Choosing N-representability conditions beyond P, Q and G: 8 electrons in 8 orbitals of molecular silicon dioxide

Molecular silicon dioxide (O₂Si, SMILES O=[Si]=O, with its heavy atoms numbered from the left). It lies along z. Bond lengths in Å: O1–Si, Si–O3 1.49. We keep 8 electrons in 8 localized RHF/cc-pVDZ orbitals, and freeze the other 22. Filled in the mean field: 1 = σ(O1–Si), 2 = πx(O1–Si), 3 = πy(O1–Si), 4 = πy(Si–O3). Empty: 5 = πx*(O1–Si–O3), 6 = πy*(O1–Si–O3), 7 = σ*(O1–Si), 8 = outer πy(O1–Si). Outer orbitals lie beyond the valence shells.

H = Σ h_pq E_pq + ½ Σ (pq|rs)(E_pq E_rs − δ_qr E_ps), where E_pq = a_p†a_q + b_p†b_q, and a and b annihilate up and down electrons. Our bounds are for this finite model, defined by these rounded integrals, with h_pq = h_qp, (pq|rs) = (qp|rs) = (rs|pq) and all others zero. Repulsion integrals under 10 were replaced by their mean field. All energies are in millihartree.
h11 = −4718, h22 = −3905, h33 = −3908, h44 = −2419, h55 = −2565, h66 = −2533, h77 = −3008, h88 = −2398, h17 = −627, h25 = −484, h34 = 18, h36 = −478, h38 = 596, h46 = 75, h48 = −64, h68 = 512
(11|11) = 810, (11|22) = 631, (11|33) = 631, (11|44) = 226, (11|55) = 380, (11|66) = 380, (11|77) = 579, (11|88) = 525, (22|22) = 653, (22|33) = 592, (22|44) = 196, (22|55) = 354, (22|66) = 335, (22|77) = 489, (22|88) = 495, (33|33) = 653, (33|44) = 198, (33|55) = 335, (33|66) = 354, (33|77) = 489, (33|88) = 535, (44|44) = 653, (44|55) = 335, (44|66) = 354, (44|77) = 243, (44|88) = 269, (55|55) = 367, (55|66) = 335, (55|77) = 351, (55|88) = 329, (66|66) = 367, (66|77) = 351, (66|88) = 350, (77|77) = 468, (77|88) = 433, (88|88) = 480
(12|12) = 83, (13|13) = 83, (15|15) = 16, (16|16) = 16, (17|17) = 130, (18|18) = 24, (23|23) = 30, (25|25) = 71, (27|27) = 30, (28|28) = 13, (36|36) = 71, (37|37) = 30, (38|38) = 113, (46|46) = 71, (48|48) = 27, (56|56) = 16, (57|57) = 35, (67|67) = 35, (68|68) = 72, (78|78) = 38
(11|17) = 158, (11|25) = 93, (11|36) = 93, (11|38) = −115, (11|46) = −38, (11|68) = −133, (22|17) = 134, (22|25) = 131, (22|34) = −10, (22|36) = 114, (22|38) = −121, (22|46) = −31, (22|68) = −125, (33|17) = 134, (33|25) = 114, (33|34) = −11, (33|36) = 131, (33|38) = −134, (33|46) = −34, (33|68) = −141, (44|17) = −23, (44|25) = −31, (44|34) = −11, (44|36) = −34, (44|46) = 131, (44|48) = 64, (44|68) = 85, (55|38) = −30, (55|68) = −13, (66|38) = −32, (66|68) = −13, (77|17) = 85, (77|25) = 52, (77|36) = 52, (77|38) = −75, (77|46) = −28, (77|68) = −86, (88|17) = 97, (88|25) = 80, (88|36) = 89, (88|38) = −109, (88|46) = −12, (88|48) = 10, (88|68) = −96
(12|27) = 12, (12|57) = 38, (13|18) = −10, (13|37) = 12, (13|67) = 38, (13|78) = −51, (15|27) = 20, (15|57) = −10, (16|18) = −16, (16|37) = 20, (16|67) = −10, (17|25) = 73, (17|36) = 73, (17|38) = −88, (17|68) = −53, (18|37) = −25, (23|56) = 10, (25|36) = 58, (25|38) = −59, (25|68) = −45, (36|38) = −72, (36|68) = −51, (38|68) = 54, (46|48) = 40, (46|68) = 28, (67|78) = −28

How cheaply can we bound the energy E of the lowest singlet to within 0.7? The variational 2-RDM (two-electron reduced density matrix) lower bound, or bootstrap, is a semidefinite program. Its unknowns are the one- and two-body moments (expectation values), and it minimizes ⟨H⟩ under conditions that the true state meets. The moments that it finds, the minimizer, need not be those of any state. They can be taken real, and averaged over spin rotations and the changes of orbitals' signs that leave H unchanged. We start with the sum rules ⟨N⟩ = 8, ⟨E_pq N⟩ = 8⟨E_pq⟩ and ⟨S²⟩ = 0, and with ⟨O†O⟩ ≥ 0 for every O that removes two electrons (the P condition), adds two (Q) or moves one (G). At each step we try further conditions, going on to larger ones, up to a limit, if none gains much. We shortlist them by their results, and from that list keep the cheapest that meets the target, or else the cheapest that gains at least two thirds as much as the best.

For orbital 1, say, α1 = a1†a1, β1 = b1†b1, α1′ = 1 − α1, n1 = E11, m1 = 2 − n1, S1 is its spin, and z1, s1 and d1 project on zero, single and double occupation. A configuration lists the number of electrons in each orbital. The upper bound comes from a trial state, here the lowest singlet eigenvector, at −17706.08. Its main configurations, with their weights rounded down, are 22220000 94.4%, 21121100 0.95%, 22200200 0.58%, 21221000 0.44%, 12120110 0.41%, 22020200 0.41%. Numbers are computed in floating point unless they are called proved. Proved bounds are rounded outwards. Unproved energies and gains can be off by 1 in their last digit, as we round them so that they add up. Working uses the printed numbers, an expectation value given without working uses the unrounded moments, and a 0 may be a small number rounded.

Step 1. P, Q and G give −17715.62, which leaves a gap of 9.54. We show a few of the moments, rounded, in units of 10⁻⁴. We mostly pick ones that differ a lot from the trial state's, or that a test below depends on.
moment | meaning | trial state | minimizer
z4 | πy(Si–O3) empty | 78 | 117
m2m4 | holes in πx(O1–Si) times holes in πy(Si–O3) | 9 | 387
m4n5 | holes in πy(Si–O3) times electrons in πx*(O1–Si–O3) | 9 | 444
m4n6 | holes in πy(Si–O3) times electrons in πy*(O1–Si–O3) | 294 | 481
m4n8 | holes in πy(Si–O3) times electrons in outer πy(O1–Si) | 39 | 139
S1·S4 | spin correlation of σ(O1–Si) and πy(Si–O3) | 0 | 21
E62E53 | electrons from πx(O1–Si) to πy*(O1–Si–O3) and from πy(O1–Si) to πx*(O1–Si–O3) | 943 | 1601
Against the trial state, the minimizer changes the terms of H that move no electrons by +8.7. Among the others, it saves most on moving two electrons from πx(O1–Si) and πy(O1–Si) to πx*(O1–Si–O3) and πy*(O1–Si–O3) (−6.1), then two electrons from σ(O1–Si) and πy(O1–Si) to σ*(O1–Si) and outer πy(O1–Si) (−3.6), then a pair from πy(O1–Si) to outer πy(O1–Si) (−3.3).
With K = n5 + n6 + n7 + n8 electrons excited, ⟨K(K − 1)⟩/⟨K⟩ would be 1 for double excitations alone. It is 1.03 in the trial state and 2.16 in the minimizer, whose excitations come in larger bunches.

To find the numbered tests, we scan thousands of simple inequalities at the minimizer, and pick a few that it breaks, favouring short ones with a large estimated gain.

(1) The spin of σ(O1–Si) can couple to πy(Si–O3) only while that holds one electron, and S1·S4 is −¾ in a singlet and ¼ in a triplet. So S1·S4 ≤ ¼ s4.
⟨¼ s4 − S1·S4⟩ = ¼(31) − 21 = −13.25, which is impossible. The trial state gives 3.9.

(2) X = α6 + α8 − α4′ takes integer values, so X(X − 1) ≥ 0.
⟨½X(X − 1)⟩ = ⟨α4′ − α4′α6 − α4′α8 + α6α8⟩ = 133 − 127 − 35 + 8 = −21, which is impossible. The trial state gives 0.

Erdahl's T2 condition is ⟨O†O + OO†⟩ ≥ 0 for any sum O of products of a creator followed by two annihilators. The three-body terms cancel.
(3) This tests the amplitude for moving two electrons from πx(O1–Si) and πy(O1–Si) to πx*(O1–Si–O3) and πy*(O1–Si–O3) with the T2 operators u = b2†a4a6 and v = b5†a3a4, writing (u,v) for ⟨u†v + vu†⟩.
(u,u) = ⟨β2′α4α6 + β2α4′α6′⟩ = ⟨α4′ − β2′α4′ + β2′α6 − α4′α6⟩ = 133 − 99 + 74 − 127 = −19, which is already impossible
(v,v) = ⟨α3α4β5′ + α3′α4′β5⟩ = ⟨1 − α3′ − α4′ − β5 + α3′α4′ + α3′β5 + α4′β5⟩ = 10000 − 247 − 133 − 220 + 55 + 50 + 110 = 9615
(u,v) = ⟨a6†b5†b2a3⟩ = −545
For O = 16u + v, (O,O) = 256(−19) + 9615 + 32(−545) = −12689, which is impossible. The trial state gives 3733.

T1 is like T2, but for products of three annihilators. T2′ extends T2 by letting each of its two squares add its own single annihilators, on any of the same orbitals, to O. Braces limit O to some orbitals. Three sets in braces give the orbitals for each of O's three factors. Doublet or quartet limits O to that spin. We can ask that a few orbitals have a positive reduced density matrix, with only the electron numbers and spins that the other orbitals can complete. Its higher moments are new unknowns, shared with any other condition on those orbitals.
A condition's cost is its number of Lagrange multipliers: one for an equation or inequality, and r(r + 1)/2 for each spin block with r rows, which makes 6304 for P, Q and G. Its least eigenvalue is that of its matrix at the current minimizer, in the moments' units, with a row for each distinct product of operators. Its gain is the rise in the bound when we add it and solve again. A density matrix has a row for each allowed state. Higher moments are chosen to make the least eigenvalue as large as possible, even where kept conditions share them.
To search for good orbitals for a type of condition, we estimate the gains of many choices, solve with up to three of the most promising, and list the best. Other candidates may just take the orbitals of a numbered test. In all we solve with 15 conditions, and list 10.
condition | cost | least eigenvalue | gain
(2) alone | 1 | – | 0.29
(3) with any coefficients | 3 | −50 | 0.46
T2 on {2,5}†{4}{3,6} | 46 | −50 | 0.62
(1) for every choice of orbitals | 56 | – | 0.04
(2) for every choice of orbitals | 56 | – | 0.36
density matrix of {4,5,6} | 105 | −7.9 | 1.00
T1 on {2,4,5,6} | 220 | −63 | 0.47
quartet T1 on {1,2,3,4,5,6,8} | 630 | −51 | 2.11
T2′ on {3,4,6}†{2,5}{3,4,6} | 1252 | −78 | 0.88
quartet T2 on {2,3,4,5,6} | 1275 | −80 | 1.39
We keep quartet T1 on {1,2,3,4,5,6,8}, and the gap falls to 7.43.

Step 2.
moment | meaning | trial state | minimizer
z4 | πy(Si–O3) empty | 78 | 101
m2m4 | holes in πx(O1–Si) times holes in πy(Si–O3) | 9 | 340
m4n5 | holes in πy(Si–O3) times electrons in πx*(O1–Si–O3) | 9 | 367
S4·S5 | spin correlation of πy(Si–O3) and πx*(O1–Si–O3) | 0 | 24
E83² | a pair from πy(O1–Si) to outer πy(O1–Si) | −776 | −1030
⟨K(K − 1)⟩/⟨K⟩ is 2.22, against 1.03 in the trial state.

(4) The spin of πx*(O1–Si–O3) can couple to πy(Si–O3) only while that holds one electron. So S4·S5 ≤ ¼ s4.
⟨¼ s4 − S4·S5⟩ = ¼(43) − 24 = −13.25, which is impossible. The trial state gives 3.9.

(5) This tests the amplitude for moving two electrons from πx(O1–Si) and πy(O1–Si) to πx*(O1–Si–O3) and πy*(O1–Si–O3) with the T2 operators u = b3†a4b5, v = b4†b2a6 and w = b6†b2a4.
(u,u) = ⟨β3′α4β5 + β3α4′β5′⟩ = ⟨α4′ − β3′α4′ + β3′β5 − α4′β5⟩ = 122 − 53 + 64 − 100 = 33
(v,v) = ⟨β2β4′α6 + β2′β4α6′⟩ = ⟨β2′ − β2′β4′ − β2′α6 + β4′α6⟩ = 210 − 76 − 83 + 104 = 155
(w,w) = ⟨β2α4β6′ + β2′α4′β6⟩ = ⟨1 − β2′ − α4′ − β6 + β2′α4′ + β2′β6 + α4′β6⟩ = 10000 − 210 − 122 − 259 + 94 + 105 + 104 = 9712
(u,v) = 0
(u,w) = ⟨b5†b6†b3b2⟩ = −595
(v,w) = ⟨−a6†b6†b4a4⟩ = 859
For O = 10u − 5v + w, (O,O) = 100(33) + 25(155) + 9712 − 100(0) + 20(−595) − 10(859) = −3603, which is impossible. The trial state gives 9100. Mixing in 3603/12703 ≈ 28% of the trial state would repair it, so alone it can close at most that much of the gap.

We solve with 23 conditions, and list 12. From a long list like this one we also drop some at random, but never the best of all.
condition | cost | least eigenvalue | gain
(5) alone | 1 | – | 0.10
(5) with any coefficients | 6 | −28 | 0.10
density matrix of {4,5} | 15 | −6.5 | 0.06
(4) for every choice of orbitals | 56 | – | 0.07
density matrix of {4,5,6} | 105 | −5.0 | 0.65
T1 on {1,2,5,7} | 220 | −23 | 0.31
T2′ on {3,4,6}†{5}{3,4,6} | 396 | −42 | 0.23
quartet T2 on {2,3,4,5,6} | 1275 | −54 | 0.75
quartet T1 | 1596 | −9.6 | 0.49
T2′ on {2,3,4,6,8}†{4,6}{2,4,5} | 2603 | −64 | 0.89
T1 on {2,3,4,5,6,8} | 2695 | −62 | 1.68
T2′ on {4,5,6,8} | 2928 | −82 | 1.11
We keep T1 on {2,3,4,5,6,8}, and the gap falls to 5.75.

Step 3.
moment | meaning | trial state | minimizer
d7 | σ*(O1–Si) doubly occupied | 39 | 67
m4n5 | holes in πy(Si–O3) times electrons in πx*(O1–Si–O3) | 9 | 208
m4n7 | holes in πy(Si–O3) times electrons in σ*(O1–Si) | 4 | 167
E21E75 | electrons from σ(O1–Si) to πx(O1–Si) and from πx*(O1–Si–O3) to σ*(O1–Si) | −208 | −266
E62E53 | electrons from πx(O1–Si) to πy*(O1–Si–O3) and from πy(O1–Si) to πx*(O1–Si–O3) | 943 | 1298
⟨K(K − 1)⟩/⟨K⟩ is 1.80, against 1.03 in the trial state.

(6) This tests the amplitude for moving two electrons from σ(O1–Si) and πy*(O1–Si–O3) to πy(O1–Si) and σ*(O1–Si) with the T2 operators u = b7†a1a7, v = b5†a2a7, w = b6†a3a7 and x = b6†a1a6.
(u,u) = ⟨α1α7β7′ + α1′α7′β7⟩ = ⟨α7 − α1′α7 + α1′β7 − α7β7⟩ = 110 − 90 + 53 − 67 = 6
(v,v) = ⟨α2β5′α7 + α2′β5α7′⟩ = ⟨α7 + α2′β5 − α2′α7 − β5α7⟩ = 110 + 64 − 32 − 48 = 94
(w,w) = ⟨α3β6′α7 + α3′β6α7′⟩ = ⟨α7 + α3′β6 − α3′α7 − β6α7⟩ = 110 + 96 − 28 − 45 = 133
(x,x) = ⟨α1α6β6′ + α1′α6′β6⟩ = ⟨α6 − α1′α6 + α1′β6 − α6β6⟩ = 251 − 35 + 47 − 141 = 122
(u,v) = ⟨−a2†b7†b5a1⟩ = 34
(u,w) = ⟨−a3†b7†b6a1⟩ = 31
(u,x) = ⟨−a6†b7†b6a7⟩ = −10
(v,w) = ⟨−a2†b6†b5a3⟩ = −10
(v,x) = 0
(w,x) = ⟨a3†a7†a6a1⟩ = −93
For O = 6u − 2v − 2w − x, (O,O) = 36(6) + 4(94) + 4(133) + 122 − 24(34) − 24(31) − 12(−10) + 8(−10) + 4(0) + 4(−93) = −646, which is impossible. The trial state gives 367. So alone it can close at most 646/1013 ≈ 64% of the gap.

Occupation probabilities are only the diagonal of a density matrix: each pattern of up and down electrons on the orbitals gets a nonnegative probability.
We solve with 16 conditions, and list 10.
condition | cost | least eigenvalue | gain
(6) alone | 1 | – | 0.06
occupation probabilities of {1,2,5,7} | 136 | −0.01 | 0.01
quartet T1 on {1,2,3,5,6,7,8} | 630 | −12 | 0.47
T2 on {5,6,7}†{6,7}{1,2,3} | 837 | −15 | 0.07
density matrices of {1,2,5,7} and {4,5,6,8} | 1890 | −0.92 | 1.30
T1 on {1,5,7}{1,2,5,7}{2,3,5,6,7,8} | 2398 | −18 | 0.71
T2′ on {2,3,5,6,8}†{1,7}{2,3,5} | 3240 | −26 | 0.46
T1 on {1,2,3,5,6,7,8} | 6958 | −20 | 1.37
T2 on {1,2,3,5,6,7,8}†{1,2,5,7}{1,2,5,7} | 7231 | −21 | 0.49
T2′ on {1,2,3,5,6,7}†{1,2,3}{1,5,7} | 7731 | −21 | 0.69
We keep the density matrices of {1,2,5,7} and {4,5,6,8}, and the gap falls to 4.45.

Step 4.
moment | meaning | trial state | minimizer
d6 | πy*(O1–Si–O3) doubly occupied | 109 | 134
d8 | outer πy(O1–Si) doubly occupied | 18 | 28
m1m4 | holes in σ(O1–Si) times holes in πy(Si–O3) | 3 | 127
m4n7 | holes in πy(Si–O3) times electrons in σ*(O1–Si) | 4 | 160
E62E53 | electrons from πx(O1–Si) to πy*(O1–Si–O3) and from πy(O1–Si) to πx*(O1–Si–O3) | 943 | 1161
Against the trial state, the minimizer changes the terms of H that move no electrons by +8.4. Among the others, it saves most on moving two electrons from πx(O1–Si) and πy(O1–Si) to πx*(O1–Si–O3) and πy*(O1–Si–O3) (−2.2), then two electrons from σ(O1–Si) and πy(O1–Si) to σ*(O1–Si) and outer πy(O1–Si) (−1.7), then a pair from πy(O1–Si) to outer πy(O1–Si) (−1.6).
⟨K(K − 1)⟩/⟨K⟩ is 1.47, against 1.03 in the trial state.

(7) This tests the spins and occupations of πy(O1–Si), πy*(O1–Si–O3) and outer πy(O1–Si) with the T2 operators u = b8†a3a8, v = b6†a3a6, w = b4†a3a4 and x = b1†a1a3.
(u,u) = ⟨α3α8β8′ + α3′α8′β8⟩ = ⟨α8 − α3′α8 + α3′β8 − α8β8⟩ = 75 − 65 + 40 − 28 = 22
(v,v) = ⟨α3α6β6′ + α3′α6′β6⟩ = ⟨α6 − α3′α6 + α3′β6 − α6β6⟩ = 248 − 164 + 88 − 134 = 38
(w,w) = ⟨α3α4β4′ + α3′α4′β4⟩ = ⟨β4′ + α3′α4′ − α3′β4′ − α4′β4′⟩ = 105 + 14 − 17 − 84 = 18
(x,x) = ⟨α1β1′α3 + α1′β1α3′⟩ = ⟨β1′ − α1′β1′ + α1′α3′ − β1′α3′⟩ = 95 − 38 + 13 − 40 = 30
(u,v) = ⟨−a6†b8†b6a8⟩ = −23
(u,w) = ⟨−a4†b8†b4a8⟩ = −2
(u,x) = ⟨a1†b8†b1a8⟩ = −10
(v,w) = ⟨−a4†b6†b4a6⟩ = −13
(v,x) = ⟨a1†b6†b1a6⟩ = −10
(w,x) = ⟨a1†b4†b1a4⟩ = 0
For O = 5u + 4v + 3w + 2x, (O,O) = 25(22) + 16(38) + 9(18) + 4(30) + 40(−23) + 30(−2) + 20(−10) + 24(−13) + 16(−10) + 12(0) = −212, which is impossible. The trial state gives 161. So alone it can close at most 212/373 ≈ 57% of the gap.

We solve with 14 conditions, and list 10.
condition | cost | least eigenvalue | gain
(7) alone | 1 | – | 0.05
(7) with any coefficients | 10 | −4.1 | 0.05
occupation probabilities of {3,4,6,8} | 136 | 0 | 0.00
T1 on {1,3,6,7,8} | 875 | −9.4 | 0.23
density matrix of {1,3,6,7} | 945 | −0.42 | 0.62
quartet T2 on {1,3,4,6,7,8} | 4095 | −14 | 0.70
T1 on {1,2,3,5,6,7,8} | 6958 | −11 | 0.88
T2′ on {1,3,6,7,8} | 10455 | −22 | 1.06
T2′ on {1,3,4,6,7,8}†{1,3,6,8}{1,3,6,7,8} | 14076 | −21 | 1.13
all of T1 | 15792 | −15 | 1.31
We keep T1 on {1,2,3,5,6,7,8}, and the gap falls to 3.57.

Step 5.
moment | meaning | trial state | minimizer
m3m4 | holes in πy(O1–Si) times holes in πy(Si–O3) | 5 | 77
m4n7 | holes in πy(Si–O3) times electrons in σ*(O1–Si) | 4 | 138
n6n7 | electrons in πy*(O1–Si–O3) times electrons in σ*(O1–Si) | 53 | 172
E52E63 | electrons from πx(O1–Si) to πx*(O1–Si–O3) and from πy(O1–Si) to πy*(O1–Si–O3) | −1908 | −2097
E71E83 | electrons from σ(O1–Si) to σ*(O1–Si) and from πy(O1–Si) to outer πy(O1–Si) | 956 | 1052
⟨K(K − 1)⟩/⟨K⟩ is 1.36, against 1.03 in the trial state.

We solve with 6 conditions, and list 5.
condition | cost | least eigenvalue | gain
density matrices of {1,2,3}, {1,2,4}, {1,4,6} and {3,6,8} | 420 | −0.87 | 0.11
density matrix of {3,4,6,8} | 945 | −0.24 | 0.49
T2 on {1,4,6,7,8}†{3,6,8}{1,4,6,7,8} | 10345 | −11 | 0.29
all of T1 | 15792 | −17 | 0.43
T2′ on {1,3,6,7,8}†{4,6,7,8}{1,3,4,6,7,8} | 17363 | −25 | 0.67
We keep the density matrix of {3,4,6,8}, and the gap falls to 3.08.

Step 6.
moment | meaning | trial state | minimizer
m1m4 | holes in σ(O1–Si) times holes in πy(Si–O3) | 3 | 75
m4n7 | holes in πy(Si–O3) times electrons in σ*(O1–Si) | 4 | 116
n6n7 | electrons in πy*(O1–Si–O3) times electrons in σ*(O1–Si) | 53 | 157
E52E63 | electrons from πx(O1–Si) to πx*(O1–Si–O3) and from πy(O1–Si) to πy*(O1–Si–O3) | −1908 | −2042
E71E83 | electrons from σ(O1–Si) to σ*(O1–Si) and from πy(O1–Si) to outer πy(O1–Si) | 956 | 1050
⟨K(K − 1)⟩/⟨K⟩ is 1.32, against 1.03 in the trial state.

We solve with 6 conditions, and list 4.
condition | cost | least eigenvalue | gain
occupation probabilities of {1,4,6,8} | 136 | 0.02 | 0.00
density matrix of {1,4,6,8} | 945 | −0.24 | 0.19
all of T1 | 15792 | −11 | 0.34
T2′ on {1,3,6,7,8}†{4,6,7,8}{1,3,4,6,7,8} | 17363 | −15 | 0.38
We keep all of T1, and the gap falls to 2.74.

Step 7.
moment | meaning | trial state | minimizer
m2m4 | holes in πx(O1–Si) times holes in πy(Si–O3) | 9 | 77
m4n7 | holes in πy(Si–O3) times electrons in σ*(O1–Si) | 4 | 95
n6n7 | electrons in πy*(O1–Si–O3) times electrons in σ*(O1–Si) | 53 | 139
E52E63 | electrons from πx(O1–Si) to πx*(O1–Si–O3) and from πy(O1–Si) to πy*(O1–Si–O3) | −1908 | −2056
E71E83 | electrons from σ(O1–Si) to σ*(O1–Si) and from πy(O1–Si) to outer πy(O1–Si) | 956 | 1046
Against the trial state, the minimizer changes the terms of H that move no electrons by +5.70. Among the others, it saves most on moving two electrons from πx(O1–Si) and πy(O1–Si) to πx*(O1–Si–O3) and πy*(O1–Si–O3) (−1.72), then two electrons from σ(O1–Si) and πy(O1–Si) to σ*(O1–Si) and outer πy(O1–Si) (−1.58), then a pair from σ(O1–Si) to σ*(O1–Si) (−0.87).
⟨K(K − 1)⟩/⟨K⟩ is 1.29, against 1.03 in the trial state.

We solve with 4 conditions, and list 3.
condition | cost | least eigenvalue | gain
density matrix of {1,4,6,8} | 945 | −0.14 | 0.13
quartet T2 | 25200 | −6.6 | 0.32
T2′ on {1,2,3,4,6,8}†{1,2,6,7}{2,3,5,6,7,8} | 37261 | −13 | 0.65
We keep T2′ on {1,2,3,4,6,8}†{1,2,6,7}{2,3,5,6,7,8}, and the gap falls to 2.09.

In one more step we solve with 4 conditions, but the one that we would keep narrows the gap by only 7%. We stop without it.

These seven additions cost 66171, and fall short of the target. Leaving out each addition in turn would lose 0.00, 0.00, 0.36, 0.00, 0.24, 0.17 and 0.65. For comparison, P, Q and G would leave 3.89 with all of T1 at a cost of 15792, or 0.35 with all of T2′ at a cost of 164856.

For the conditions that we kept, the Lagrange multipliers write H as a constant plus terms with nonnegative expectation values (a sum-of-squares certificate, too long to print). Rounding them and the trial state, checking in exact arithmetic and rounding the result outwards proves −17708.18 ≤ E ≤ −17706.08.
Evaluating the certificate in the trial state shows where the remaining gap is, rounded so as to add up: 0.06 in P, 0.10 in Q, 0.97 in G, 0.14 in the density matrices of {1,2,5,7} and {4,5,6,8}, 0.12 in the density matrix of {3,4,6,8}, 0.44 in all of T1 and 0.26 in T2′ on {1,2,3,4,6,8}†{1,2,6,7}{2,3,5,6,7,8}. The other conditions have under 0.01 each.